Building the Kantorovich potential of five electrons on 11 sites of a square lattice

A finite lattice model has five electrons, at most one per site. The sites are A (1,0), B (1,1), C (0,2), D (1,2), E (2,2), F (3,2), G (1,3), H (2,3), J (3,3), K (1,4), L (2,4):

    A
    B
  C D E F
    G H J
    K L

The screened pair energy 100 exp(−r/3)/r is rounded to w = 72, 44, 26, 21, 14, 12, 11, 8, 7, 6 at squared distances r² = 1, 2, 4, 5, 8, 9, 10, 13, 16, 17. The mean occupations are ρ = A 0.1, B 0.2, C 0.2, D 0.4, E 0.5, F 0.5, G 0.4, H 0.9, J 0.9, K 0.4, L 0.5. A plan is a mixture of configurations (lists of occupied sites) with these means, and V is the least mean repulsion of any plan. No quantum state with these occupations has less.

The pair energies are
   B  C  D  E  F  G  H  J  K  L
A 72 21 26 21 14 12 11  8  7  6
B    44 72 44 21 26 21 14 12 11
C       72 26 12 44 21 11 21 14
D          72 26 72 44 21 26 21
E             72 44 72 44 21 26
F                21 44 72 14 21
G                   72 26 72 44
H                      72 44 72
J                         21 44
K                            72

Given any potential u on the sites, call a configuration's repulsion minus its sum of u its net energy. If c is the lowest of the 462 net energies, averaging gives V ≥ c + Σ u_i ρ_i. Start from the Hartree potential Σ_{j≠i} w_ij ρ_j, rounded: u = A 74, B 130, C 121, D 189, E 224, F 183, G 216, H 232, J 178, K 159, L 188. The lowest is BEGJL, with c = 323 − 130 − 224 − 216 − 178 − 188 = −613, so V ≥ −613 + 949.7 = 336.7.

If every lowest configuration has at most k electrons in a set S, but ρ(S) > k, raising u on S by δ gains δ(ρ(S) − k), until a fuller configuration ties. Each step scans many sets for an S with a large gain. It lists the configurations that are lowest, then one that ties with them soonest and its present net energy.
1. S = HJ has ρ = 1.8 but gets 1 from BEGJL. CEHJK has 2 there, at 353 − 121 − 224 − 232 − 178 − 159 = −561, so δ = 52. Now u = (74, 130, 121, 189, 224, 183, 216, 284, 230, 159, 188), c = −665, V ≥ 378.3.
2. S = HL has ρ = 1.4 but gets 1 from BEGJL, CEHJK. BFGHL has 2 there, at 353 − 130 − 183 − 216 − 284 − 188 = −648, so δ = 17. Now u = (74, 130, 121, 189, 224, 183, 216, 301, 230, 159, 205), c = −682, V ≥ 385.1.
3. S = DEGH has ρ = 2.2 but gets 2 from BEGJL, BFGHL, CEHJK. BEGHJ has 3 there, at 435 − 130 − 224 − 216 − 301 − 230 = −666, so δ = 16. Now u = (74, 130, 121, 205, 240, 183, 232, 317, 230, 159, 205), c = −714, V ≥ 388.3.
4. S = ACDFJL has ρ = 2.6 but gets at most 2 from BEGHJ, BEGJL, BFGHL, CEHJK, DEHJK. CEHJL has 3 there, at 402 − 121 − 240 − 317 − 230 − 205 = −711, so δ = 3. Now u = (77, 130, 124, 208, 240, 186, 232, 317, 233, 159, 208), c = −720, V ≥ 390.1.
5. S = EFGHJ has ρ = 3.2 but gets 3 from BEGJL, BFGHL, CEHJK, CEHJL, DEHJK. AEGHJ has 4 there, at 382 − 77 − 240 − 232 − 317 − 233 = −717, so δ = 3. Now u = (77, 130, 124, 208, 243, 189, 235, 320, 236, 159, 208), c = −729, V ≥ 390.7.
6. S = FJ has ρ = 1.4 but gets 1 from AEGHJ, BEGHJ, BEGJL, BFGHL, CEHJK, CEHJL, DEHJK. DFHJK has 2 there, at 384 − 208 − 189 − 320 − 236 − 159 = −728, so δ = 1. Now u = (77, 130, 124, 208, 243, 190, 235, 320, 237, 159, 208), c = −730, V ≥ 391.1.
7. S = EFGHJKL has ρ = 4.1 but gets 4 from AEGHJ, BEGHJ, BEGJL, BFGHL, CEHJK, CEHJL, DEHJK, DFHJK. EGHJL has 5 there, at 516 − 243 − 235 − 320 − 237 − 208 = −727, so δ = 3. Now u = (77, 130, 124, 208, 246, 193, 238, 323, 240, 162, 211), c = −742, V ≥ 391.4.

The lowest configurations can now be mixed into ρ, and such a plan attains the bound:
probability | configuration | repulsion | sum of u
0.4 | DFHJK | 26 + 44 + 21 + 26 + 44 + 72 + 14 + 72 + 44 + 21 = 384 | 1126
0.2 | CEHJL | 26 + 21 + 11 + 14 + 72 + 44 + 26 + 72 + 72 + 44 = 402 | 1144
0.1 | AEGHJ | 21 + 12 + 11 + 8 + 44 + 72 + 44 + 72 + 26 + 72 = 382 | 1124
0.1 | BEGJL | 44 + 26 + 14 + 11 + 44 + 44 + 26 + 26 + 44 + 44 = 323 | 1065
0.1 | BFGHL | 21 + 26 + 21 + 11 + 21 + 44 + 21 + 72 + 44 + 72 = 353 | 1095
0.1 | EGHJL | 44 + 72 + 44 + 26 + 72 + 26 + 44 + 72 + 72 + 44 = 516 | 1258
Hence V = 0.4·384 + 0.2·402 + 0.1·382 + 0.1·323 + 0.1·353 + 0.1·516 = 391.4, which is 83.35 below the mean field, Σ_{i<j} w_ij ρ_i ρ_j = 474.75. Relative to that 83.35, the gap was 66% initially, 7.6% after step 2, 1.6% after step 4 and 0.36% after step 6.

Other starting points would have given:
trial potential | u, rounded | lowest | V ≥ | gap
zero | 0, 0, 0, 0, 0, 0, 0, 0, 0, 0, 0 | ACEJK, ACFJK | 201 | 228%
the Fermi–Amaldi potential, 4/5 of Σ_{j≠i} w_ij ρ_j | 59, 104, 96, 151, 179, 147, 172, 186, 142, 127, 151 | AEGJL | 331.6 | 72%
the potential of ρ less the one unit of charge nearest the site (its own first) | 43, 80, 74, 145, 188, 147, 172, 225, 171, 115, 152 | AEGJL | 356.8 | 42%